Stability against breakup of p p p̄ p̄ K⁻

Five point charges move in continuous three-dimensional space, with H = Σ pᵢ²/2mᵢ + Σᵢ<ⱼ qᵢqⱼ/rᵢⱼ and ħ = 1. Particles 1 to 5 are p, p, p̄, p̄, K⁻, with charges +1, +1, −1, −1, −1 and masses 8.88, 8.88, 8.88, 8.88, 4.672 in muon masses, so that energies are in muonic hartree. Only Coulomb forces act, and nothing decays. E is the bottom of the spectrum, at zero total momentum, with identical particles symmetric in space. Labels such as 13 name groups of particles. Is there a bound state, and by how much?

All bounds are rounded outwards (lower ones down, upper ones up). Percentages come from the printed numbers and, except the first trial function's, are rounded down.

By the HVZ theorem the continuum starts at the lowest breakup into two fragments. A trial energy proves binding only against lower bounds on those. A fragment with no attraction counts as 0, and a pair with attraction −g/r and ν = 1/mᵢ + 1/mⱼ has −g²/(2ν). Triples are bounded below by a verified local energy (Barta) or by their pairs, and quadruples by a splitting into triples or by H₂'s clamped-nuclei curve. Upper bounds come from Gaussians or from their own breakups. Rounded outwards:
13 (p p̄), 14, 23, 24: g = 1, ν = 1/8.88 + 1/8.88, energy −2.22
15 (p K⁻), 25: g = 1, ν = 1/8.88 + 1/4.672, energy [−1.5307, −1.5306]
123 (p p p̄), 124: [−2.3391, −2.3265], at least 4.7% below its pair 13
125 (p p K⁻): [−1.6297, −1.6180], at least 5.7% below its pair 15
134 (p p̄ p̄), 234: [−2.3391, −2.3265], at least 4.7% below its pair 13
135 (p p̄ K⁻), 145, 235, 245: [−2.2237, −2.2200], not shown to be below its pair 13
1234 (p p p̄ p̄): [−5.0619, −4.5820]
1235 (p p p̄ K⁻), 1245: [−4.3494, −3.8760]
1345 (p p̄ p̄ K⁻), 2345: [−2.9937, −2.3265]

The breakups, up to symmetry, are:
fragments | their charges | energy
1234 + 5 | 0, −1 | [−5.0619, −4.5820]
135 + 24 | −1, 0 | [−4.4437, −4.4400]
1235 + 4 | 0, −1 | [−4.3494, −3.8760]
134 + 25 | −1, 0 | [−3.8698, −3.8571]
123 + 45 | +1, −2 | [−2.3391, −2.3265]
1345 + 2 | −2, +1 | [−2.9937, −2.3265]
125 + 34 | +1, −2 | [−1.6297, −1.6180]
345 + 12 | −3, +2 | 0
The lowest is 1234 + 5.

A first trial function is exp(−Σ aᵢⱼrᵢⱼ²), with a₁₃ = a₁₄ = a₂₃ = a₂₄ = 2.4, a₁₅ = a₂₅ = 0.018 and the rest zero. Its kinetic energy is (3/2)Σaν ≈ (3/2)(4 × 2.4 × 0.2252 + 2 × 0.018 × 0.3267) ≈ 3.26. Each ⟨1/r⟩ is √(8/(πΩ)), where Ω is the pair's resistance in a network of conductances aᵢⱼ: Ω₁₂ = 0.4151, Ω₁₃ = Ω₁₄ = Ω₂₃ = Ω₂₄ = 0.3121, Ω₁₅ = Ω₂₅ = 27.88, Ω₃₄ = 0.4167, Ω₃₅ = Ω₄₅ = 27.99. The potential energy is 2.477 − 4 × 2.856 − 2 × 0.3022 + 2.472 + 2 × 0.3016 ≈ −6.48. The total, about −3.22, is 36% short of −5.0619.

Sums of such Gaussians, symmetrized and with every aᵢⱼ locally optimized as a random search adds terms, under a growing cap on their widths, give in ball arithmetic the upper bounds U. Margins are relative, and rounded down.
Gaussians | U | margin below −5.0619 | below −4.5820 (no proof) | seconds
1 | −4.03 | −20.4% | −12.1% | 0.2
4 | −4.44 | −12.3% | −3.10% | 1
12 | −4.55 | −10.2% | −0.699% | 2.7
35 | −4.5779 | −9.57% | −0.0895% | 5.9
100 | −4.5912 | −9.30% | 0.200% | 15
300 | −4.5940 | −9.25% | 0.261% | 60

The best U is 0.012 below the fragments' own upper bound, but two upper bounds prove nothing. Binding stays unproved until 1234 + 5 can be shown to lie above −4.5940. A separate splitting of H into triples gives E ≥ −6.906, so the binding energy is at most 2.33.

In the last trial state (⟨1/r⟩ is rounded so as to raise the energy, and ⟨r⟩ is uncertified):
pairs | qᵢqⱼ | ⟨1/r⟩ | ⟨r⟩ | ⟨r⟩ of the pair alone
12 | +1 | 1.9590 | 0.673 | –
13, 14, 23, 24 | −1 | 3.1876 | 0.516 | 0.338
15, 25 | −1 | 0.97818 | 2.00 | 0.490
34 | +1 | 1.9170 | 0.689 | –
35, 45 | +1 | 0.82154 | 2.04 | –